Choosing operators to bound an electron attachment energy: 8 electrons in 7 orbitals of acetylene beside the allyl anion, 1.90 Å apart

Acetylene beside the allyl anion, stacked in parallel 1.90 Å apart (atoms 1 to 4 are the first one's). Bond lengths in Å: C1–C2 1.19; C5–C6, C6–C7 1.37; C5–H8 1.08. We keep 8 electrons in 7 delocalized RHF/6-31G orbitals, named by their main parts, and freeze the other 30. Filled in the mean field: 1 = σ(C5–H8), 2 = π(C1–C2) − π(C5–C6) − π(C6–C7), 3 = π(C1–C2) + π(C5–C6) + π(C6–C7), 4 = π(C5–C6) − π(C6–C7). Empty: 5 = π*(C5–C6–C7), 6 = π*(C1–C2), 7 = σ*(C5–H8).

Let a_p and b_p remove an up and a down electron from orbital p, and E_pq = a_p†a_q + b_p†b_q. Then H = Σ h_pq E_pq + ½ Σ (pq|rs) (E_pq E_rs − δ_qr E_ps) is defined by these rounded integrals, with h_pq = h_qp and (pq|rs) = (qp|rs) = (rs|pq). Any others are set to zero. That can drop small repulsion integrals, apart from their mean field, which we add to h. With that and the rounding, this H is only a model of the active space. Energies are in millihartree.
h11 = −2726, h22 = −2256, h33 = −1982, h44 = −2078, h55 = −1898, h66 = −1660, h77 = −1845, h12 = −11, h14 = −11, h17 = −224, h23 = 100, h24 = 138, h25 = −39, h34 = −133, h35 = −18, h36 = 70, h45 = −166, h46 = 25, h56 = 47
(11|11) = 676, (11|22) = 251, (11|33) = 249, (11|44) = 314, (11|55) = 303, (11|66) = 212, (11|77) = 636, (22|22) = 358, (22|33) = 330, (22|44) = 301, (22|55) = 353, (22|66) = 363, (22|77) = 254, (33|33) = 320, (33|44) = 289, (33|55) = 315, (33|66) = 354, (33|77) = 250, (44|44) = 346, (44|55) = 343, (44|66) = 265, (44|77) = 316, (55|55) = 468, (55|66) = 260, (55|77) = 312, (66|66) = 499, (66|77) = 211, (77|77) = 646
(14|14) = 18, (15|15) = 12, (17|17) = 156, (23|23) = 100, (24|24) = 55, (25|25) = 60, (26|26) = 63, (34|34) = 51, (35|35) = 44, (36|36) = 76, (45|45) = 72, (46|46) = 18, (47|47) = 12
(11|12) = 11, (11|14) = 11, (11|23) = −49, (11|24) = −69, (11|25) = −21, (11|34) = 72, (11|35) = 35, (11|36) = −35, (11|45) = 90, (11|46) = −28, (11|56) = −23, (22|17) = 34, (22|23) = 16, (22|25) = 31, (22|35) = −28, (22|46) = 16, (33|17) = 31, (33|23) = 25, (33|25) = 10, (33|35) = −16, (33|46) = 12, (44|17) = 52, (44|23) = −44, (44|25) = −14, (44|35) = 27, (44|46) = −19, (55|17) = 57, (55|23) = −81, (55|25) = 67, (55|35) = −31, (55|46) = −17, (66|14) = −14, (66|17) = 19, (66|23) = 116, (66|35) = −26, (66|46) = 48, (77|12) = 10, (77|14) = 12, (77|23) = −53, (77|24) = −72, (77|25) = −19, (77|34) = 74, (77|35) = 34, (77|36) = −36, (77|45) = 93, (77|46) = −29, (77|56) = −25
(13|14) = 11, (14|15) = 14, (14|47) = 12, (14|57) = 11, (15|47) = 10, (17|23) = −18, (17|24) = −24, (17|34) = 24, (17|35) = 11, (17|45) = 31, (23|25) = −22, (23|46) = 34, (24|26) = 16, (24|34) = −45, (24|36) = 37, (24|45) = −57, (24|56) = 12, (25|35) = −45, (26|34) = 11, (26|36) = 63, (26|56) = −13, (34|36) = −11, (34|45) = 56, (34|56) = −17, (35|46) = −15, (36|45) = −29, (45|56) = −18, (47|57) = 10

Let E₁ be the lowest energy of this finite-basis H for 8 electrons with total spin 0 (sector 1), and E₂ that for 9 electrons with total spin 1/2 (sector 2), in the same orbitals. To bound E₂ − E₁ we need both energies from both sides. ⟨H⟩ is linear in the moments γ_pq = ⟨E_pq⟩ and Γ(pq|rs) = ⟨E_pq E_rs⟩ − δ_qr γ_ps, the spin-free one- and two-electron reduced density matrices (RDMs). As H is real, we can take the state to be real, with γ_pq = γ_qp and Γ(pq|rs) = Γ(rs|pq) = Γ(qp|sr). Minimizing ⟨H⟩ over all values of the moments that meet a chosen set of necessary conditions is a semidefinite program, and gives a lower bound (the variational 2-RDM method, or bootstrap).

Our operators are the excitations E_pq, the triplet excitations M_pq = √6 b_p†a_q, the singlet pairs S_pq = b_q a_p + b_p a_q, the triplet pairs T_pq = √6 a_q a_p, the hole pairs S† and T†, and c_p = √2 a_p and c†. The square roots only clear fractions. Averaging a state over all directions of its spin leaves γ and Γ unchanged, so we always do so, for trial states too. Then γ and Γ determine the averages of our operators' products. Normal ordering gives
⟨E_pq†E_rs⟩ = δ_pr γ_qs + Γ(qp|rs)
⟨M_pq†M_rs⟩ = 3δ_pr γ_qs − Γ(qp|rs) − 2Γ(qs|rp)
⟨S_pq†S_rs⟩ = Γ(pr|qs) + Γ(ps|qr)
⟨T_pq†T_rs⟩ = Γ(pr|qs) − Γ(ps|qr)
For holes, add 2δ_pq w_rs + 2δ_rs w_pq − δ_ps w_rq − δ_rq w_ps to each Γ(pq|rs), where w = δ − γ.

The N-representability conditions that we impose are:
- Sum rules, two for the number of electrons and one for the total spin: in sector 1, Σ γ_pp = 8, Σ_r Γ(pq|rr) = 7γ_pq and Σ_r Γ(pr|rq) = −2γ_pq, and in sector 2, Σ γ_pp = 9, Σ_r Γ(pq|rr) = 8γ_pq and Σ Γ(pq|qp) = −24.
- Box bounds: 0 ≤ γ_pp ≤ 2, 0 ≤ Γ(pp|qq) ≤ 4, and any other γ is within ±1 and Γ within ±2.
- ⟨A†A⟩ ≥ 0 for each single operator A above.
- The square O†O has ⟨O†O⟩ ≥ 0 for every real combination O of the operators in a chosen basis, so that their moment matrix ⟨A†B⟩ is positive semidefinite. It has a block for each type of operator, and the constant 1 counts as type E. Complete blocks give the P (S, T), Q (S†, T†) and G (E, M) conditions.

This H is small enough to diagonalize, so we do that first. To make a trial state for each sector, we take the main kets of its exact lowest state, and optimize and round their amplitudes. Each trial state, which we don't normalize, gives an upper bound. In its kets, pq creates the singlet pair a_p†b_q† + a_q†b_p†, pp creates a_p†b_p†, and a lone p creates a_p†.
ψ₁ = 200|11 22 33 44⟩ − 21|11 22 44 66⟩ − 17|22 33 44 77⟩ − 16|11 22 33 55⟩ + 15|11 23 44 66⟩ − 12|11 33 44 66⟩ − 11|11 22 44 55⟩ − 10|11 23 44 55⟩ − 10|11 33 44 55⟩ − 6|11 22 34 56⟩ − 4|17 22 33 45⟩ − 3|11 22 33 66⟩ − 3|11 22 35 44⟩ + 3|11 25 33 44⟩ + 3|11 44 55 66⟩ + 2|11 22 36 45⟩ + 2|11 22 55 66⟩ − 2|15 22 33 47⟩ + 2|22 33 55 77⟩ + 2|22 44 66 77⟩ − |11 22 33 77⟩ − |11 23 55 66⟩ + |11 24 36 55⟩ + |11 25 33 46⟩ − |17 22 35 44⟩ + |22 34 56 77⟩ + |23 44 55 77⟩ − |23 44 66 77⟩ + |33 44 66 77⟩
Its energy is U₁ ≈ −9952.183, and its correlation energy, counted from its first ket, is 56. The orbitals hold 1.98, 1.97, 1.95, 1.98, 0.04, 0.06 and 0.02 electrons.

ψ₂ = 200|11 22 33 44 5⟩ + 22|11 33 44 55 2⟩ − 20|11 22 44 66 5⟩ − 17|11 22 44 55 3⟩ − 16|22 33 44 77 5⟩ + 14|11 23 44 66 5⟩ − 11|11 33 44 66 5⟩ − 10|17 22 33 44 5⟩ − 7|11 22 33 56 4⟩ − 4|11 22 33 66 5⟩ + 4|11 22 34 55 6⟩ − 4|11 33 44 66 2⟩ − 4|11 44 55 66 2⟩ + 3|11 44 55 66 3⟩ + 2|11 22 33 77 4⟩ − 2|11 22 33 77 5⟩ − 2|14 22 33 55 7⟩ + 2|17 22 33 55 4⟩ + 2|17 22 44 55 3⟩ + 2|22 44 66 77 5⟩ − 2|33 44 55 77 2⟩ + |17 22 44 66 5⟩ − |17 23 44 66 5⟩ − |17 33 44 55 2⟩ + |22 44 55 77 3⟩ − |23 44 66 77 5⟩
Its energy is U₂ ≈ −9406.312, and its correlation energy, counted from the determinant of its most occupied natural orbitals, is 36. The orbitals hold 1.98, 1.97, 1.96, 2.00, 1.02, 0.05 and 0.02 electrons. We also solve each sector with complete blocks beforehand, and use those bounds and the exact energies to decide when to stop.

Each sector's gap is its U minus its lower bound, a gain is a rise of that bound, and the window on E₂ − E₁ is the sum of the two gaps. We use one basis for both sectors. We start with the operators that come nearest to annihilating ψ₁:
Block E: all but the constant, E11, E22, E33, E44, E51, E52, E53, E54, E61, E62, E63, E64, E71, E72, E73 and E74
Block M: all but M51, M52, M53, M54, M61, M62, M63, M64, M71, M72, M73 and M74
Block S: all but S11, S12, S13, S14, S22, S23, S24, S33, S34 and S44
Block S†: all but S55†, S56†, S57†, S66†, S67† and S77†
Block T: all but T12, T13, T14, T23, T24 and T34
Block T†: all but T56†, T57† and T67†
Block c: c5, c6, c7
Block c†: c1†, c2†, c3†, c4†
The bounds are then −11746 and −11220.

At each step we look for single operators or groups of up to three that would rule out either sector's minimizer, and shortlist them by cheap estimates that use the trial states. We try each candidate by solving both sectors again, and keep the one that narrows the window most per operator. Those that we show or work through are picked afterwards: the winner, the best for each sector alone, and a sample that favours the better ones. We give each with the lowest eigenvalue that its block would have at each sector's minimizer. It can gain only where that is negative. Choices are made before rounding, and ties or very near ties are broken arbitrarily. Gains, losses and computed bounds follow from the rounded gaps, so a very small gain or loss shows as zero. Moments, matrix entries, weights and other diagnostics are each rounded from unrounded values, so they can disagree in the last digits, or show as zero when small. Numbers are computed in floating point unless they are called proved. Proved bounds are rounded outwards, and their differences come from the printed numbers. By the minimizer we mean the optimal moments, taken near their analytic centre if they aren't unique.

The dual solution is a certificate: it writes ⟨H⟩ as the bound plus nonnegative terms, such as weighted squares. A term's slack is its value in ψ, so the slacks add up to the gap and show where the bound, or ψ, falls short. In a tight certificate, an operator's square can therefore have a large weight only if the operator nearly annihilates ψ. A certificate's split into squares isn't unique, so squares that we quote in different places can come from different splits.

Step 1. The gaps are 1794 and 1814. We try 17 candidates, and show 9.
Sector 2. Slack in each block or other part of the certificate, leaving out any that rounds to zero: box bounds 1774, E 14, M 5, S 7, S† 11, T† 3.
Sector 2. Terms with most slack, taking at most one from each block: 156(2 + Γ(17|17)) has 287; 126(2 + Γ(26|36)) has 235.
The minimizer in sector 1 has Γ(26|36) = −2 (−0.14 in ψ₁; coefficient 126 in ⟨H⟩, counting every term with this moment), Γ(36|36) = −2 (−0.20 in ψ₁; coefficient 76 in ⟨H⟩), γ33 = 2, γ66 = 0, Γ(26|62) = 0, Γ(26|63) = 0 and Γ(36|63) = 0. For O = E26 + E36 + E63,
⟨O†O⟩ = [γ66 + Γ(26|62)] + [γ66 + Γ(36|63)] + [γ33 + Γ(36|63)] + 2Γ(26|63) + 2Γ(26|36) + 2Γ(36|36) = 0.00 + 0.00 + 2.00 + 0.00 − 4.00 − 4.00 = −6.00, against 1.3 in ψ₁.
add | eigenvalue in sector 1 | in sector 2 | gain in sector 1 | in sector 2
E53 | −3.2 | −3.5 | 352 | 357
E62 | −2.3 | −2.0 | 340 | 320
E63 | −2.7 | −2.6 | 477 | 463
E71 | −2.7 | −2.6 | 446 | 438
M52 | −6.9 | −7.1 | 286 | 286
M54 | −8.6 | −9.0 | 282 | 281
S23 | −4.8 | −4.7 | 413 | 388
S55† | −7.4 | −8.9 | 537 | 551
S66† | −6.5 | −6.3 | 545 | 534
We keep S55†, which puts a singlet pair into π*(C5–C6–C7).

Step 2. The gaps are 1257 and 1263. We try 17 candidates, and show 6.
Sector 2. Slack by part: box bounds 1218, E 14, M 6, S 10, S† 12, T† 3.
Sector 2. Terms with most slack: 156(2 + Γ(17|17)) has 287; 126(2 + Γ(26|36)) has 235; 76(2 + Γ(36|36)) has 137.
The minimizer in sector 1 has Γ(26|36) = −2 (−0.14 in ψ₁; coefficient 126 in ⟨H⟩) and Γ(36|36) = −2 (−0.20 in ψ₁; coefficient 76 in ⟨H⟩). For A = S23†, B = S33† and C = S66†,
⟨A†A⟩ = 2 − γ22 − γ33 + Γ(22|33) + Γ(23|32) = 0.01
⟨A†B⟩ = −2γ23 + 2Γ(23|33) = −0.02, ⟨B†B⟩ = 4 − 4γ33 + 2Γ(33|33) = 0.03
⟨A†C⟩ = 2Γ(26|36) = −4, ⟨B†C⟩ = 2Γ(36|36) = −4, ⟨C†C⟩ = 4 − 4γ66 + 2Γ(66|66) = 3.90
So O = A + B + C has ⟨O†O⟩ = −12, against 2.6 in ψ₁.
add | eigenvalue 1 | eigenvalue 2 | gain 1 | gain 2
E54 | −2.2 | −2.3 | 222 | 227
E63 | −2.8 | −2.7 | 467 | 464
M63 | −8.2 | −8.1 | 448 | 441
S23 | −3.1 | −3.1 | 233 | 230
S56† | −3.3 | −3.5 | 119 | 121
S66† | −6.5 | −6.7 | 539 | 536
We keep S66†, which puts a singlet pair into π*(C1–C2). The new certificate in sector 1 has S66† in the square of S23† + 0.6 S33† + 0.5 S22† + 0.21 S66† + …, with weight 153, and its cross terms with S66† supply all of the coefficient 126 of Γ(26|36) in ⟨H⟩.

Step 3. The gaps are 718 and 727. We try 16 candidates, and show 9.
Sector 1. Slack by part: box bounds 687, E 10, M 5, S 2, S† 10, T 1, T† 3.
Sector 1. The off-diagonal moments that lower the minimizer's energy most, relative to ψ₁, are γ17 = 0.99 (0.00 in ψ₁; coefficient −448 in ⟨H⟩), Γ(17|17) = −2 (−0.17 in ψ₁; coefficient 156 in ⟨H⟩) and Γ(17|45) = −2 (−0.06 in ψ₁; coefficient 62 in ⟨H⟩).
The minimizer in sector 2 has Γ(17|45) = −2 (−0.03 in ψ₂; coefficient 62 in ⟨H⟩), Γ(15|47) = −2 (0.00 in ψ₂; coefficient 20 in ⟨H⟩), γ11 = 1.97, γ77 = 0.03, Γ(11|55) = 1.81, Γ(15|51) = −0.91, Γ(44|77) = 0.04 and Γ(47|74) = −0.02. For O = M47 − 0.8 M51,
⟨O†O⟩ = [3γ77 − 2Γ(44|77) − Γ(47|74)] + 0.64[3γ11 − 2Γ(11|55) − Γ(15|51)] + 1.6[Γ(15|47) + 2Γ(17|45)] = 0.03 + 2.05 − 9.60 = −7.52, against 1.8 in ψ₂.
add | eigenvalue 1 | eigenvalue 2 | gain 1 | gain 2
E54 | −2.0 | −2.3 | 212 | 226
E71 | −2.7 | −2.6 | 422 | 437
M51 | −5.4 | −5.8 | 145 | 156
M54 | −6.0 | −7.0 | 132 | 140
M63 | −3.8 | −3.9 | 78 | 84
M64 | −3.8 | −3.8 | 144 | 140
M74 | −6.5 | −6.0 | 151 | 152
S11, S44 | −4.2 | −4.0 | 303 | 300
S14 | −3.3 | −3.1 | 79 | 78
We keep E71, which moves an electron from σ(C5–H8) to σ*(C5–H8). The new certificate in sector 2 has E71 in the square of E17 + 0.4 E45 + 0.3 E71 + 0.3 E77 + …, with weight 260, and its cross terms with E71 supply all of the coefficient 156 of Γ(17|17) in ⟨H⟩.

Step 4. The gaps are 295.6 and 289.7. We try 15 candidates, and show 6.
The minimizer in sector 2 has Γ(35|46) = 2 (0.02 in ψ₂; coefficient −30 in ⟨H⟩) and Γ(36|45) = 2 (0.02 in ψ₂; coefficient −58 in ⟨H⟩). For A = S34† and B = S56†,
⟨A†A⟩ = 2 − γ33 − γ44 + Γ(33|44) + Γ(34|43) = 0.01
⟨A†B⟩ = Γ(35|46) + Γ(36|45) = 4, ⟨B†B⟩ = 2 − γ55 − γ66 + Γ(55|66) + Γ(56|65) = 1.06
So O = A − 0.9B has ⟨O†O⟩ = −6.3, against 0.71 in ψ₂.
add | eigenvalue 1 | eigenvalue 2 | gain 1 | gain 2
E51 | −1.3 | −1.5 | 35.8 | 38.0
E54 | −1.3 | −1.5 | 109.8 | 112.3
M53 | −3.9 | −4.5 | 148.8 | 157.4
M54 | −5.2 | −5.8 | 110.9 | 120.1
S56† | −3.2 | −3.5 | 117.3 | 121.3
S57† | −1.7 | −1.9 | 43.4 | 43.1
We keep M53.

Step 5. The gaps are 146.8 and 132.3. We try 15 candidates, and show 7.
Sector 1. Slack by part: box bounds 66, E 40, M 18, S 2, S† 18, T† 3.
Sector 1. Terms with most slack: 20(2 + Γ(15|47)) has 40; the square of E17 + 0.52 E45 + 0.36 E71 + 0.18 E35 + … with weight 195 has 28; 12(2 + Γ(47|47)) has 24.
Sector 1. Off the diagonal, the energy is lowered most by Γ(35|46) = 2 (0.04 in ψ₁; coefficient −30 in ⟨H⟩), Γ(15|47) = −2 (0.00 in ψ₁; coefficient 20 in ⟨H⟩), Γ(17|17) = −0.40 (−0.17 in ψ₁; coefficient 156 in ⟨H⟩) and γ17 = 0.07 (0.00 in ψ₁; coefficient −448 in ⟨H⟩).
The minimizer in sector 2 has Γ(15|47) = −2 (0.00 in ψ₂; coefficient 20 in ⟨H⟩), γ44 = 1.89, γ77 = 0.09, Γ(11|77) = 0.01, Γ(17|45) = −0.46, Γ(17|71) = 0.01, Γ(44|55) = 1.31 and Γ(45|54) = −0.58. For O = M17 − 0.7 M54,
⟨O†O⟩ = [3γ77 − 2Γ(11|77) − Γ(17|71)] + 0.49[3γ44 − 2Γ(44|55) − Γ(45|54)] + 1.4[2Γ(15|47) + Γ(17|45)] = 0.24 + 1.78 − 6.24 = −4.22, against 1.4 in ψ₂.
add | eigenvalue 1 | eigenvalue 2 | gain 1 | gain 2
E74 | −2.1 | −2.1 | 57.5 | 59.3
M51 | −1.3 | −1.6 | 36.4 | 39.6
M54 | −3.7 | −4.0 | 39.7 | 38.9
M74 | −4.5 | −4.4 | 63.6 | 56.2
S14 | −1.7 | −1.7 | 39.4 | 39.9
S44 | −2.7 | −2.5 | 28.0 | 24.2
T14 | −0.35 | −0.34 | 12.9 | 11.5
We keep M74. The new certificate in sector 1 has M74 in the square of M15 + 0.2 M47 − 0.2 M74 + 0.13 M67 + …, with weight 50, and its cross terms with M74 supply all of the coefficient 20 of Γ(15|47) in ⟨H⟩.

Step 6. The gaps are 83.2 and 76.1. We try 17 candidates, and show 6.
Sector 1. Terms with most slack: the square of E17 + 0.27 E71 + 0.19 E45 + 0.17 E35 + … with weight 283 has 19; the square of M46 + 0.25 M53 + 0.22 M25 − 0.15 M44 + … with weight 57 has 13.
The minimizer in sector 1 has Γ(15|47) = −0.74 (0.00 in ψ₁; coefficient 20 in ⟨H⟩), γ44 = 1.88, γ55 = 0.14, Γ(15|51) = −0.09 and Γ(47|74) = −0.05. For O = E15 + 0.4 E74,
⟨O†O⟩ = [γ55 + Γ(15|51)] + 0.16[γ44 + Γ(47|74)] + 0.8Γ(15|47) = 0.05 + 0.29 − 0.59 = −0.25, against 0.31 in ψ₁.
add | eigenvalue 1 | eigenvalue 2 | gain 1 | gain 2
E11 | −0.0047 | −0.16 | 0.7 | 10.0
E53 | −1.3 | −1.4 | 4.4 | 3.8
E64 | −1.3 | −1.3 | 2.6 | 1.9
E74 | −0.26 | −0.42 | 2.1 | 6.6
M51 | −0.15 | −0.34 | 2.5 | 7.7
S77† | −0.22 | −0.26 | 13.2 | 22.0
We keep S77†, which puts a singlet pair into σ*(C5–H8). To see why S11† and S77† go together, note that S11†|22 33 44 77 5⟩ = S77†|11 22 33 44 5⟩. These kets have amplitudes −16 and 200 in ψ₂, so they cancel in S11† + 0.08 S77†. Its square averages to 0.00022 in ψ₂, against 0.025 for S11† alone. The new certificate in sector 2 has S77† in the square of S11† − 0.4 S17† + 0.19 S77† + 0.07 S45† + …, with weight 129, and its cross terms with S77† supply 99 of the coefficient 156 of Γ(17|17) in ⟨H⟩.

Step 7. The gaps are 70.0 and 54.1. We try 17 candidates, and show 7.
The minimizer in sector 2 has Γ(15|47) = −0.73 (0.00 in ψ₂; coefficient 20 in ⟨H⟩), γ11 = 1.94, γ77 = 0.06, Γ(15|51) = −0.75 and Γ(47|74) = −0.05. For O = E47 + 0.5 E51,
⟨O†O⟩ = [γ77 + Γ(47|74)] + 0.25[γ11 + Γ(15|51)] + Γ(15|47) = 0.01 + 0.30 − 0.73 = −0.42, against 0.24 in ψ₂.
add | eigenvalue 1 | eigenvalue 2 | gain 1 | gain 2
E51 | −0.17 | −0.36 | 1.4 | 3.1
E54 | −0.15 | −0.28 | 6.5 | 3.3
E63 | −0.12 | −0.25 | 1.3 | 2.3
M54 | −2.0 | −2.2 | 9.0 | 6.3
S14 | −0.23 | −0.30 | 3.6 | 5.5
S34 | −0.83 | −0.55 | 2.5 | 1.9
S57† | −0.29 | −0.44 | 7.5 | 8.7
We keep S57†, which puts a singlet pair into π*(C5–C6–C7) and σ*(C5–H8).

Step 8. The gaps are 62.5 and 45.4. We try 16 candidates, and show 8.
The minimizer in sector 2 has Γ(36|45) = −0.58 (0.02 in ψ₂; coefficient −58 in ⟨H⟩), Γ(36|63) = −0.36 (−0.02 in ψ₂; coefficient 76 in ⟨H⟩), γ44 = 1.92, γ66 = 0.42 and Γ(45|54) = −0.68. For O = E36 + 0.4 E54,
⟨O†O⟩ = [γ66 + Γ(36|63)] + 0.16[γ44 + Γ(45|54)] + 0.8Γ(36|45) = 0.06 + 0.20 − 0.46 = −0.20, against 0.20 in ψ₂.
add | eigenvalue 1 | eigenvalue 2 | gain 1 | gain 2
E53 | −1.3 | −1.4 | 3.7 | 3.1
E54 | −0.19 | −0.29 | 10.3 | 7.7
M63 | −1.8 | −1.8 | 2.3 | 2.6
S11 | −0.087 | −0.054 | 3.8 | 0.9
S33 | −0.011 | −0.043 | 0.1 | 1.8
S34 | −0.84 | −0.62 | 2.5 | 2.1
T56† | −0.82 | −1.5 | 1.3 | 1.8
T57† | −0.10 | −0.070 | 3.1 | 1.8
We keep E54.

Step 9. The gaps are 52.2 and 37.7. We try 18 candidates, and show 7.
The minimizer in sector 2 has Γ(35|46) = 0.82 (0.02 in ψ₂; coefficient −30 in ⟨H⟩). For A = S34† and B = S56†,
⟨A†A⟩ = 2 − γ33 − γ44 + Γ(33|44) + Γ(34|43) = 0.03
⟨A†B⟩ = Γ(35|46) + Γ(36|45) = 0.77, ⟨B†B⟩ = 2 − γ55 − γ66 + Γ(55|66) + Γ(56|65) = 1.09
So O = A − 0.5B has ⟨O†O⟩ = −0.47, against 0.20 in ψ₂.
add | eigenvalue 1 | eigenvalue 2 | gain 1 | gain 2
E53 | −0.77 | −0.43 | 10.3 | 5.1
E64 | −0.76 | −0.34 | 6.8 | 3.3
M54 | −1.1 | −0.58 | 6.5 | 2.5
S44 | −0.087 | −0.044 | 1.7 | 1.3
S56† | −0.62 | −0.46 | 11.7 | 9.1
T34 | −0.28 | −0.000018 | 0.7 | 0.0
T57† | −0.084 | −0.052 | 1.8 | 0.6
We keep S56†, which puts a singlet pair into π*(C5–C6–C7) and π*(C1–C2). Note that S34†|11 22 34 56⟩ = −2 S56†|11 22 33 44⟩ and S34†|11 22 36 45⟩ = S56†|11 22 33 44⟩. In ψ₁, |11 22 34 56⟩, |11 22 36 45⟩ and |11 22 33 44⟩ have amplitudes −6, 2 and 200, so they cancel in S34† − 0.07 S56†. Its square averages to 0.00020 in ψ₁, against 0.010 for S34† alone. The new certificate in sector 1 has S56† in the square of S34† + 0.69 S26† + 0.3 S45† − 0.15 S56† + …, with weight 77, and its cross terms with S56† supply −23 of the coefficient −30 of Γ(35|46) in ⟨H⟩.

Step 10. The gaps are 40.5 and 28.64. We try 21 candidates, and show 8.
Sector 1. Slack by part: E 19.0, M 5.5, S 1.9, S† 12.2, T 0.1, T† 1.8.
Sector 1. Terms with most slack: the square of E77 + 0.82 E45 + 0.55 E17 − 0.54 E66 + … with weight 70 has 9; the square of S11† + 0.69 S22† + 0.58 S44† + 0.58 S33† + … with weight 63 has 4.0.
Sector 2. Terms with most slack: the square of E17 + 0.98 E77 + 0.54 E35 + 0.52 E45 + … with weight 76 has 5; the square of S66 + 0.18 S46 − 0.07 S25 − 0.07 S17 + … with weight 51 has 5.
The minimizer in sector 1 has Γ(36|45) = 0.37 (0.10 in ψ₁; coefficient −58 in ⟨H⟩). For A = E45, B = E36, C = E54 and D = E63,
⟨A†A⟩ = γ55 + Γ(45|54) = 0.06
⟨A†B⟩ = Γ(36|54) = −0.033, ⟨B†B⟩ = γ66 + Γ(36|63) = 0.10
⟨A†C⟩ = Γ(45|45) = −0.25, ⟨B†C⟩ = Γ(36|45) = 0.37, ⟨C†C⟩ = γ44 + Γ(45|54) = 1.91
⟨A†D⟩ = Γ(36|45) = 0.37, ⟨B†D⟩ = Γ(36|36) = −0.30, ⟨C†D⟩ = Γ(36|54) = −0.03, ⟨D†D⟩ = γ33 + Γ(36|63) = 1.89
So O = A − 0.8B + 0.3C − 0.3D has ⟨O†O⟩ = −0.17, against 0.13 in ψ₁.
add | eigenvalue 1 | eigenvalue 2 | gain 1 | gain 2
1 | −0.0042 | −0.011 | 0.2 | 0.74
E11 | −0.0079 | −0.028 | 0.6 | 1.75
E63 | −0.12 | −0.068 | 5.2 | 2.77
E73 | −0.057 | −0.015 | 1.2 | 0.14
S11 | −0.081 | −0.054 | 4.0 | 1.26
S22 | −0.027 | −0.018 | 0.3 | 0.66
S23 | −0.060 | −0.048 | 1.4 | 2.15
S33 | −0.078 | −0.080 | 0.9 | 3.37
We keep E63.

Step 11. The gaps are 35.3 and 25.87. We try 24 candidates, and show 7.
Sector 1. Off the diagonal, the energy is lowered most by Γ(17|17) = −0.28 (−0.17 in ψ₁; coefficient 156 in ⟨H⟩), γ17 = 0.023 (0.000 in ψ₁; coefficient −448 in ⟨H⟩) and Γ(45|45) = −0.25 (−0.16 in ψ₁; coefficient 72 in ⟨H⟩).
The minimizer in sector 1 has Γ(17|35) = −0.313 (−0.02 in ψ₁; coefficient 22 in ⟨H⟩), γ11 = 1.95, γ33 = 1.91, γ77 = 0.048, Γ(17|17) = −0.28, Γ(17|53) = 0.04, Γ(17|71) = 0.000 and Γ(35|53) = −0.04. For O = E17 + 0.2 E53 + 0.1 E71,
⟨O†O⟩ = [γ77 + Γ(17|71)] + 0.04[γ33 + Γ(35|53)] + 0.01[γ11 + Γ(17|71)] + 0.4Γ(17|35) + 0.2Γ(17|17) + 0.04Γ(17|53) = 0.048 + 0.075 + 0.020 − 0.125 − 0.056 + 0.002 = −0.036, against 0.072 in ψ₁.
add | eigenvalue 1 | eigenvalue 2 | gain 1 | gain 2
E11, E33, E44 | −0.084 | −0.060 | 11.2 | 7.46
E53 | −0.077 | −0.070 | 4.5 | 2.95
M51 | −0.013 | −0.067 | 0.1 | 0.99
S11 | −0.078 | −0.053 | 3.8 | 1.31
S22, S23, S33 | −0.12 | −0.12 | 6.4 | 7.38
S23, S33 | −0.10 | −0.11 | 4.0 | 5.90
T12, T13 | −0.0094 | −0.014 | 0.0 | 0.02
We keep E53.

Step 12. The gaps are 30.8 and 22.92. We try 26 candidates, and show 6.
The minimizer in sector 2 has γ66 = 0.20 (0.05 in ψ₂). For A = T26†, B = T36† and C = T56†,
⟨A†A⟩ = 6 − 3γ22 − 3γ66 + Γ(22|66) − Γ(26|62) = 0.009
⟨A†B⟩ = −3γ23 + Γ(23|66) − Γ(26|63) = −0.008, ⟨B†B⟩ = 6 − 3γ33 − 3γ66 + Γ(33|66) − Γ(36|63) = 0.007
⟨A†C⟩ = −3γ25 + Γ(25|66) − Γ(26|65) = 0.26, ⟨B†C⟩ = −3γ35 + Γ(35|66) − Γ(36|65) = −0.24, ⟨C†C⟩ = 6 − 3γ55 − 3γ66 + Γ(55|66) − Γ(56|65) = 2.81
So O = A − 0.9B − 0.2C has ⟨O†O⟩ = −0.049, against 0.0016 in ψ₂.
add | eigenvalue 1 | eigenvalue 2 | gain 1 | gain 2
E11, E33 | −0.075 | −0.060 | 9.7 | 7.68
S11 | −0.078 | −0.058 | 3.7 | 1.62
S23, S33 | −0.092 | −0.10 | 3.7 | 5.43
S33 | −0.050 | −0.052 | 0.5 | 2.07
S44 | −0.052 | −0.016 | 1.0 | 0.54
T56† | −0.0038 | −0.050 | 0.1 | 1.12
We keep E11 and E33. The sum E11 + E77 counts the electrons in σ(C5–H8) and σ*(C5–H8) together, and that number fluctuates much less than its parts: its variance is 0.00009 in ψ₁, against 0.030 for E11 alone. The new certificate in sector 1 has E11 in the square of E77 − 0.79 E66 + 0.56 E45 + 0.43 E11 + …, with weight 91.

Step 13. The gaps are 21.13 and 15.24. We try 23 candidates, and show 8.
The minimizer in sector 2 has Γ(66|66) = 0.007 (0.05 in ψ₂), Γ(22|33) = 3.84, Γ(23|32) = −1.89, Γ(23|33) = 0.00, Γ(26|36) = −0.16, Γ(33|33) = 1.93 and Γ(36|36) = −0.20. For O = S66 + 0.2 S23 + 0.1 S33,
⟨O†O⟩ = 2Γ(66|66) + 0.04[Γ(22|33) + Γ(23|32)] + 0.02Γ(33|33) + 0.8Γ(26|36) + 0.4Γ(36|36) + 0.08Γ(23|33) = 0.014 + 0.078 + 0.039 − 0.128 − 0.080 + 0.000 = −0.077, against 0.022 in ψ₂.
add | eigenvalue 1 | eigenvalue 2 | gain 1 | gain 2
1 | −0.012 | −0.0047 | 5.87 | 2.56
E22 | −0.045 | −0.021 | 4.80 | 2.79
E64 | −0.010 | −0.0055 | 0.33 | 0.18
E74 | −0.0061 | −0.021 | 0.11 | 0.19
M54, M62, M63 | −0.10 | −0.023 | 1.86 | 0.35
M71 | −0.022 | −0.046 | 0.10 | 0.29
S22, S44 | −0.076 | −0.028 | 1.55 | 1.14
S23, S33 | −0.064 | −0.089 | 1.75 | 4.11
We keep the constant.

Step 14. The gaps are 15.26 and 12.68. We try 25 candidates, and show 7.
Sector 1. Slack by part: E 6.4, M 2.2, S 1.7, S† 4.3, T 0.2, T† 0.5.
Sector 1. Terms with most slack: the square of E66 − 0.54 E55 + 0.49 E46 − 0.48 + … with weight 89 has 2.7; the square of S44† + 0.87 S22† + 0.84 S11† + 0.63 S33† + … with weight 46 has 1.6.
Sector 1. Off the diagonal, the energy is lowered most by Γ(17|17) = −0.201 (−0.168 in ψ₁; coefficient 156 in ⟨H⟩), Γ(45|45) = −0.21 (−0.16 in ψ₁; coefficient 72 in ⟨H⟩), Γ(26|36) = −0.173 (−0.145 in ψ₁; coefficient 126 in ⟨H⟩) and Γ(25|25) = −0.15 (−0.10 in ψ₁; coefficient 60 in ⟨H⟩).
Sector 2. Terms with most slack: the square of S66 + 0.22 S46 − 0.08 S25 − 0.07 S55 + … with weight 35 has 3.3; the square of S23† + 0.52 S22† + 0.5 S33† + 0.21 S66† + … with weight 143 has 1.6.
The minimizer in sector 2 has Γ(44|66) = 0.33 (0.09 in ψ₂). For A = M17, B = M46, C = M71 and D = M53,
⟨A†A⟩ = 3γ77 − 2Γ(11|77) − Γ(17|71) = 0.041
⟨A†B⟩ = −2Γ(14|67) − Γ(17|64) = 0.000, ⟨B†B⟩ = 3γ66 − 2Γ(44|66) − Γ(46|64) = 0.036
⟨A†C⟩ = −3Γ(17|17) = 0.514, ⟨B†C⟩ = −2Γ(16|47) − Γ(17|46) = −0.19, ⟨C†C⟩ = 3γ11 − 2Γ(11|77) − Γ(17|71) = 5.90
⟨A†D⟩ = −2Γ(15|37) − Γ(17|35) = 0.03, ⟨B†D⟩ = −Γ(35|46) − 2Γ(36|45) = −0.23, ⟨C†D⟩ = −2Γ(13|57) − Γ(17|53) = 0.00, ⟨D†D⟩ = 3γ33 − 2Γ(33|55) − Γ(35|53) = 3.20
So O = A − 0.6B − 0.1C − 0.05D has ⟨O†O⟩ = −0.021, against 0.0094 in ψ₂.
add | eigenvalue 1 | eigenvalue 2 | gain 1 | gain 2
E22 | −0.015 | −0.0068 | 1.27 | 0.67
E44 | −0.011 | −0.0071 | 1.27 | 0.67
E52 | −0.019 | −0.0072 | 1.32 | 0.43
M64 | −0.0047 | −0.012 | 0.03 | 0.07
M71 | −0.022 | −0.031 | 0.24 | 0.60
S23, S33 | −0.060 | −0.088 | 1.11 | 3.97
S44 | −0.021 | −0.014 | 0.15 | 0.41
We keep S23 and S33. Note that S66|11 22 44 66 5⟩ = S33|11 22 33 44 5⟩. These kets have amplitudes −20 and 200 in ψ₂, so they cancel in S66 + 0.1 S33. Its square averages to 0.053 in ψ₂, against 0.093 for S66 alone. The new certificate in sector 2 has S33 in the square of S66 + 0.2 S46 + 0.14 S23 + 0.09 S33 + …, with weight 56, and its cross terms with S33 supply 21 of the coefficient 76 of Γ(36|36) in ⟨H⟩.

Step 15. The gaps are 14.15 and 8.71. We try 20 candidates, and show 9.
Sector 2. Terms with most slack: the square of S66 + 0.2 S46 + 0.14 S23 + 0.09 S33 + … with weight 56 has 0.9; the square of S22† + 0.72 S23† + 0.66 S33† + 0.58 S44† + … with weight 46 has 0.9.
The minimizer in sector 1 has Γ(45|45) = −0.218 (−0.16 in ψ₁; coefficient 72 in ⟨H⟩), Γ(22|33) = 3.84, Γ(23|32) = −1.89, Γ(24|34) = −0.01, Γ(25|35) = 0.113, Γ(44|44) = 1.96 and Γ(55|55) = 0.0312. For O = S55 − 0.1 S23 + 0.1 S44,
⟨O†O⟩ = 2Γ(55|55) + 0.01[Γ(22|33) + Γ(23|32)] + 0.02Γ(44|44) − 0.4Γ(25|35) + 0.4Γ(45|45) − 0.04Γ(24|34) = 0.0624 + 0.0195 + 0.0392 − 0.0452 − 0.0872 + 0.0004 = −0.0109, against 0.024 in ψ₁.
add | eigenvalue 1 | eigenvalue 2 | gain 1 | gain 2
E51 | −0.0046 | −0.0042 | 0.05 | 0.04
E74 | −0.0066 | −0.012 | 0.10 | 0.12
M54, M62, M63 | −0.084 | −0.011 | 0.90 | 0.14
M62, M63 | −0.052 | −0.010 | 0.34 | 0.04
M71 | −0.019 | −0.029 | 0.30 | 0.48
S22 | −0.038 | −0.027 | 1.21 | 1.23
S22, S44 | −0.080 | −0.034 | 2.80 | 1.82
S34 | −0.0035 | −0.0013 | 0.02 | 0.04
S44 | −0.045 | −0.013 | 1.06 | 0.47
We keep S22.

Step 16. The gaps are 12.94 and 7.48. We try 25 candidates, and show 9.
The minimizer in sector 2 has Γ(16|47) = 0.12 (0.00 in ψ₂; coefficient 0 in ⟨H⟩) and Γ(44|66) = 0.18 (0.09 in ψ₂). For A = M17, B = M46, C = M64 and D = M71,
⟨A†A⟩ = 3γ77 − 2Γ(11|77) − Γ(17|71) = 0.044
⟨A†B⟩ = −2Γ(14|67) − Γ(17|64) = 0, ⟨B†B⟩ = 3γ66 − 2Γ(44|66) − Γ(46|64) = 0.039
⟨A†C⟩ = −2Γ(16|47) − Γ(17|46) = −0.18, ⟨B†C⟩ = −3Γ(46|46) = 0.32, ⟨C†C⟩ = 3γ44 − 2Γ(44|66) − Γ(46|64) = 5.68
⟨A†D⟩ = −3Γ(17|17) = 0.52, ⟨B†D⟩ = −2Γ(16|47) − Γ(17|46) = −0.18, ⟨C†D⟩ = −2Γ(14|67) − Γ(17|64) = 0, ⟨D†D⟩ = 3γ11 − 2Γ(11|77) − Γ(17|71) = 5.91
So O = A − 0.7B + 0.1C − 0.1D has ⟨O†O⟩ = −0.031, against 0.049 in ψ₂.
add | eigenvalue 1 | eigenvalue 2 | gain 1 | gain 2
E22 | −0.0047 | −0.0028 | 0.27 | 0.19
E62 | −0.019 | −0.010 | 0.68 | 0.29
E73 | −0.0016 | −0.00036 | 0.01 | 0.00
M54 | −0.011 | −0.0039 | 0.05 | 0.06
M64, M71 | −0.016 | −0.046 | 0.43 | 0.56
S11, S34, S44 | −0.062 | −0.028 | 2.26 | 1.31
S11, S44 | −0.062 | −0.026 | 2.18 | 1.27
S34 | −0.0010 | −0.0011 | 0.01 | 0.04
S44 | −0.052 | −0.014 | 1.59 | 0.59
We keep S44. Note that S55|11 22 33 55⟩ = S44|11 22 33 44⟩. These kets have amplitudes −16 and 200 in ψ₁, so they cancel in S55 + 0.08 S44. Its square averages to 0.042 in ψ₁, against 0.066 for S55 alone. The new certificate in sector 1 has S44 in the square of S55 + 0.37 S66 + 0.34 S25 + 0.11 S44 + …, with weight 41, and its cross terms with S44 supply 19 of the coefficient 72 of Γ(45|45) in ⟨H⟩.

Step 17. The gaps are 11.35 and 6.89. We try 22 candidates, and show 6.
Sector 2. Off the diagonal, the energy is lowered most by Γ(36|45) = 0.10 (0.02 in ψ₂; coefficient −58 in ⟨H⟩), γ56 = −0.05 (0.00 in ψ₂; coefficient 94 in ⟨H⟩), Γ(36|63) = −0.07 (−0.02 in ψ₂; coefficient 76 in ⟨H⟩) and Γ(17|17) = −0.174 (−0.157 in ψ₂; coefficient 156 in ⟨H⟩).
The minimizer in sector 1 has Γ(47|57) = −0.012 (0.000 in ψ₁; coefficient 20 in ⟨H⟩), Γ(17|17) = −0.194 (−0.168 in ψ₁; coefficient 156 in ⟨H⟩), Γ(11|11) = 1.98, Γ(14|15) = 0.00, Γ(44|55) = 0.06, Γ(45|54) = −0.02 and Γ(77|77) = 0.015. For O = S77 + 0.4 S45 + 0.1 S11,
⟨O†O⟩ = 2Γ(77|77) + 0.16[Γ(44|55) + Γ(45|54)] + 0.02Γ(11|11) + 1.6Γ(47|57) + 0.4Γ(17|17) + 0.16Γ(14|15) = 0.030 + 0.006 + 0.040 − 0.019 − 0.078 + 0.000 = −0.021, against 0.0058 in ψ₁.
add | eigenvalue 1 | eigenvalue 2 | gain 1 | gain 2
E62 | −0.019 | −0.010 | 0.65 | 0.21
M54, M63 | −0.053 | −0.0046 | 0.48 | 0.08
M71 | −0.021 | −0.046 | 0.32 | 0.42
S11 | −0.030 | −0.015 | 0.59 | 0.68
S14 | −0.0014 | −0.0044 | 0.02 | 0.01
T56† | −0.0020 | −0.023 | 0.02 | 0.49
We keep S11, which takes a singlet pair from σ(C5–H8). Note that S77|22 33 44 77 5⟩ = S11|11 22 33 44 5⟩. These kets have amplitudes −16 and 200 in ψ₂, so they cancel in S77 + 0.08 S11. Its square averages to 0.0010 in ψ₂, against 0.026 for S77 alone. The new certificate in sector 2 has S11 in the square of S77 + 0.09 S11 + 0.05 S45 + …, with weight 88, and its cross terms with S11 supply 30 of the coefficient 156 of Γ(17|17) in ⟨H⟩.

Step 18. The gaps are 10.76 and 6.21. We try 22 candidates, and show 7.
The minimizer in sector 2 has γ66 = 0.10 (0.05 in ψ₂). For A = T26† and B = T56†,
⟨A†A⟩ = 6 − 3γ22 − 3γ66 + Γ(22|66) − Γ(26|62) = 0.016
⟨A†B⟩ = −3γ25 + Γ(25|66) − Γ(26|65) = 0.30, ⟨B†B⟩ = 6 − 3γ55 − 3γ66 + Γ(55|66) − Γ(56|65) = 2.87
So O = A − 0.1B has ⟨O†O⟩ = −0.015, against 0.0003 in ψ₂.
add | eigenvalue 1 | eigenvalue 2 | gain 1 | gain 2
E62 | −0.021 | −0.011 | 0.66 | 0.19
M52 | −0.015 | −0.022 | 0.45 | 0.35
M54 | −0.010 | −0.0048 | 0.03 | 0.05
M54, M63 | −0.056 | −0.0048 | 0.48 | 0.06
S34 | −0.0076 | −0.0011 | 0.08 | 0.04
T56† | −0.0017 | −0.023 | 0.02 | 0.44
T57† | −0.0015 | −0.010 | 0.00 | 0.04
We keep E62. The new certificate in sector 1 has E62 in the square of E36 + E26 + 0.25 E42 + 0.14 E62 + …, with weight 44, and its cross terms with E62 supply 13 of the coefficient 63 of Γ(26|26) in ⟨H⟩.

Step 19. The gaps are 10.10 and 6.02. We try 22 candidates, and show 6.
The minimizer in sector 2 has γ66 = 0.10 (0.05 in ψ₂). For A = T26† and B = T56†,
⟨A†A⟩ = 6 − 3γ22 − 3γ66 + Γ(22|66) − Γ(26|62) = 0.015
⟨A†B⟩ = −3γ25 + Γ(25|66) − Γ(26|65) = 0.31, ⟨B†B⟩ = 6 − 3γ55 − 3γ66 + Γ(55|66) − Γ(56|65) = 2.88
So O = A − 0.1B has ⟨O†O⟩ = −0.018, against 0.0003 in ψ₂.
add | eigenvalue 1 | eigenvalue 2 | gain 1 | gain 2
E52 | −0.012 | −0.0076 | 0.59 | 0.28
E61 | −0.00094 | −0.022 | 0.03 | 0.02
M54, M62, M63 | −0.16 | −0.020 | 1.48 | 0.33
M54, M71 | −0.066 | −0.055 | 0.98 | 0.52
S67† | −0.021 | −0.013 | 0.02 | 0.06
T56† | −0.0075 | −0.027 | 0.10 | 0.45
We keep E52.

Step 20. The gaps are 9.51 and 5.74. We try 20 candidates, and show 11.
The minimizer in sector 1 has Γ(15|47) = −0.11 (0.00 in ψ₁; coefficient 20 in ⟨H⟩). For A = E47, B = E37, C = E15 and D = E51,
⟨A†A⟩ = γ77 + Γ(47|74) = 0.0134
⟨A†B⟩ = Γ(37|74) = 0.00290, ⟨B†B⟩ = γ77 + Γ(37|73) = 0.0061
⟨A†C⟩ = Γ(15|74) = −0.0029, ⟨B†C⟩ = Γ(15|73) = −0.0001, ⟨C†C⟩ = γ55 + Γ(15|51) = 0.0068
⟨A†D⟩ = Γ(15|47) = −0.1135, ⟨B†D⟩ = Γ(15|37) = 0.0420, ⟨C†D⟩ = Γ(15|15) = −0.026, ⟨D†D⟩ = γ11 + Γ(15|51) = 1.93
So O = A − 0.9B + 0.7C + 0.1D has ⟨O†O⟩ = −0.0021, against 0.019 in ψ₁.
add | eigenvalue 1 | eigenvalue 2 | gain 1 | gain 2
E22 | −0.0061 | −0.0019 | 0.51 | 0.23
E44 | −0.0078 | −0.0042 | 0.51 | 0.23
E51 | −0.0053 | −0.0041 | 0.07 | 0.03
E61 | −0.0012 | −0.021 | 0.03 | 0.01
E64 | −0.0066 | −0.0038 | 0.25 | 0.14
M52 | −0.0088 | −0.013 | 0.14 | 0.19
M54, M62, M63 | −0.12 | −0.018 | 1.56 | 0.30
M62, M63 | −0.052 | −0.016 | 0.69 | 0.18
M64 | −0.0043 | −0.019 | 0.02 | 0.05
T56† | −0.0040 | −0.018 | 0.07 | 0.40
T57† | −0.0012 | −0.0041 | 0.00 | 0.01
We keep E22.

With 22 operators added, the gaps are 9.00 and 5.51. We stop here to keep the program small. Complete blocks would leave 5.02 and 4.19.

The sum-of-squares certificate for the conditions that we chose, rounded to rational numbers and verified in exact arithmetic, proves E₁ ≥ −9961.18. These are some of its main squares:
weight | operator | slack
407 | E17 + 0.1 E71 + 0.06 E45 + 0.1 + … | 0.6
187 | E77 + 0.95 E11 + 0.35 E45 − 1.58 + … | 0.6
167 | S23† + 0.13 S33† − 0.12 S44† + 0.12 S46† + … | 0.1
145 | S11† + 0.1 S77† − 0.08 S17† + 0.06 S44† + … | 0.2
Since E17 puts an electron into the nearly full σ(C5–H8), it nearly annihilates ψ₁, and its square averages to only 0.016 there.

The sum-of-squares certificate for the conditions that we chose, rounded to rational numbers and verified in exact arithmetic, proves E₂ ≥ −9411.83. These are some of its main squares:
weight | operator | slack
413 | E17 + 0.09 E71 + 0.06 E11 + 0.06 + … | 0.3
176 | S23† − 0.25 S25† + 0.2 S22† + 0.16 S33† + … | 0.1
165 | E77 + 0.93 E11 − 0.38 E25 − 2.08 + … | 0.4
64 | S66 + 0.14 S23 + 0.12 S46 + 0.1 S33 + … | 0.2

With the trial states, we have proved −9961.18 ≤ E₁ ≤ −9952.18 and −9411.83 ≤ E₂ ≤ −9406.31, and so 540.35 ≤ E₂ − E₁ ≤ 554.87. In particular, sector 1 is the lower. This holds for this rounded H, and is not a bound for the real molecule. Our earlier diagonalization gave E₂ − E₁ ≈ 546.00.